Quantum energy of scalar vibrations on a two-dimensional net with coordination 5 and 6 at T = 1/10

The infinite net has sites A, B and C in each cell (r₁,r₂). The bonds are A–A(1,0), A–B, A–B(1,0), A–C(0,−1), B–B(1,0), B–C, B–C(−1,0), C–C(1,0) and their translates, where a bare letter means cell 0. Each site has one displacement u, with mass 1 on A, C and 4 on B and a pinning energy (1/2)u². Bonds have energy ½κ(u − u′)², with κ = 1 on every bond. With ħ and Boltzmann's constant 1, bound W, the excess of the quantum over the classical mean energy per mode.

Bounds are rounded outwards (lower ones down, upper ones up), and the gaps between them come from the printed numbers.

W is the mean of g = T(y coth y − 1), y = 5√x, over the eigenvalues x = ω² of D, the matrix of force constants with each row divided by the mass of its site. As a sum of 2Tx/(x + ν²) over Matsubara frequencies ν, g(x) has derivatives of alternating sign. The absolute entries of D map the site weights (4, 1, 4) to (38, 25/4, 38), at most 19/2 times as much, so x ≤ 19/2, and pinning gives x ≥ 1/4.

Each of the two sites A and C has two springs to mass 4 and three springs to mass 1, so Dᵢᵢ = 6 and (D²)ᵢᵢ = 6² + 2×1/4 + 3×1 = 79/2.
Site B has two springs to mass 4 and four springs to mass 1, so Dᵢᵢ = 7/4 and (D²)ᵢᵢ = (7/4)² + 2×1/16 + 4×1/4 = 67/16.

For k = 0, 1, …, the moments mₖ = ⟨xᵏ⟩ begin 1, 55/12, 1331/48, 36193/192, 1046771/768, 31536565/3072. The means of (19/2 − x)xᵏ begin 59/12, 253/16, 4795/64, 109521/256, 2746911/1024, 72966699/4096. Those of (x − 1/4)xᵏ begin 13/3, 319/12, 17431/96, 505289/384, 15244897/1536, 118494101/1536, and with both factors 175/12, 2271/32, 52363/128, 1318695/512.

A Gauss, Radau or Lobatto rule replaces the spectrum by a few weighted nodes with the same moments up to order K, fixing none, one or both ends of x's range as nodes. The others are the roots of a polynomial that is orthogonal under the weight which vanishes at those ends. The rule integrates a Hermite interpolant of g, whose remainder has one sign, so rules with a node at 1/4 give lower bounds and the others upper bounds.
K = 1: Lobatto gives (59/111) g(1/4) + (52/111) g(19/2) ≈ 0.0815 + 0.6751, so W ≥ 0.756.
   Gauss gives g(55/12), so W ≤ 0.971.
K = 2: Radau gives (121/459) g(1/4) + (338/459) g(319/52) ≈ 0.040 + 0.838, so W ≥ 0.878.
   Radau gives 0.7824 g(759/236) + (968/4449) g(19/2) ≈ 0.623 + 0.314, so W ≤ 0.937.
K = 3: Lobatto gives 0.1900 g(1/4) + 0.6818 g(4.866) + 0.12822 g(19/2) ≈ 0.0291 + 0.6838 + 0.1848, so W ≥ 0.897.
   Gauss, from the roots of 7744x² − 70748x + 109527, gives 0.4970 g(1.975) + 0.5030 g(7.161) ≈ 0.300 + 0.623, so W ≤ 0.923.
K = 4: Radau, from the roots of 738592x² − 8066144x + 18534621, gives 0.12348 g(1/4) + 0.49205 g(3.2874) + 0.38447 g(7.634) ≈ 0.0189 + 0.3969 + 0.4927, so W ≥ 0.908.
   Radau, from the roots of 363512x² − 2822334x + 3537591, gives 0.3994 g(1.572) + 0.52905 g(6.1926) + 0.07152 g(19/2) ≈ 0.2104 + 0.6054 + 0.1031, so W ≤ 0.919.

Gaps are relative to the last row's midpoint, W ≈ 0.916, and some odd K are skipped.
K | W ≥ | W ≤ | gap/W
5 | 0.9123 | 0.9174 | 0.56%
6 | 0.9145 | 0.9169 | 0.26%
7 | 0.9152 | 0.9165 | 0.14%
8 | 0.91570 | 0.91629 | 0.064%
10 | 0.91599 | 0.91616 | 0.019%
12 | 0.916086 | 0.916128 | 0.0046%
14 | 0.916107 | 0.916120 | 0.0014%
16 | 0.9161132 | 0.9161168 | 0.00039%
18 | 0.91611521 | 0.91611618 | 0.00011%
19 | 0.91611547 | 0.91611603 | 6.1×10⁻⁵%
These rules and 20 exact moments took 0.2 s. The Wigner–Kirkwood series begins with about 3.819 − 38.51 + 623.4 − 11268 ≈ −10679, with growing terms. At K = 8, knowing only x ≤ 19 gives W ≤ 0.91636, and having no ceiling W ≤ 0.91642, which multiply the gap by 1.1 and 1.2. A floor of 0 in place of 1/4 gives W ≥ 0.91521, which multiplies it by 1.8.

Taking diagonal elements on B alone, with moments 1, 7/4, 67/16, 897/64, 16035/256, 346117/1024, …, bounds its kinetic energy per coordinate: 0.31872645 ≤ ⟨p²/2m⟩ ≤ 0.31872669, where classically it is 1/20.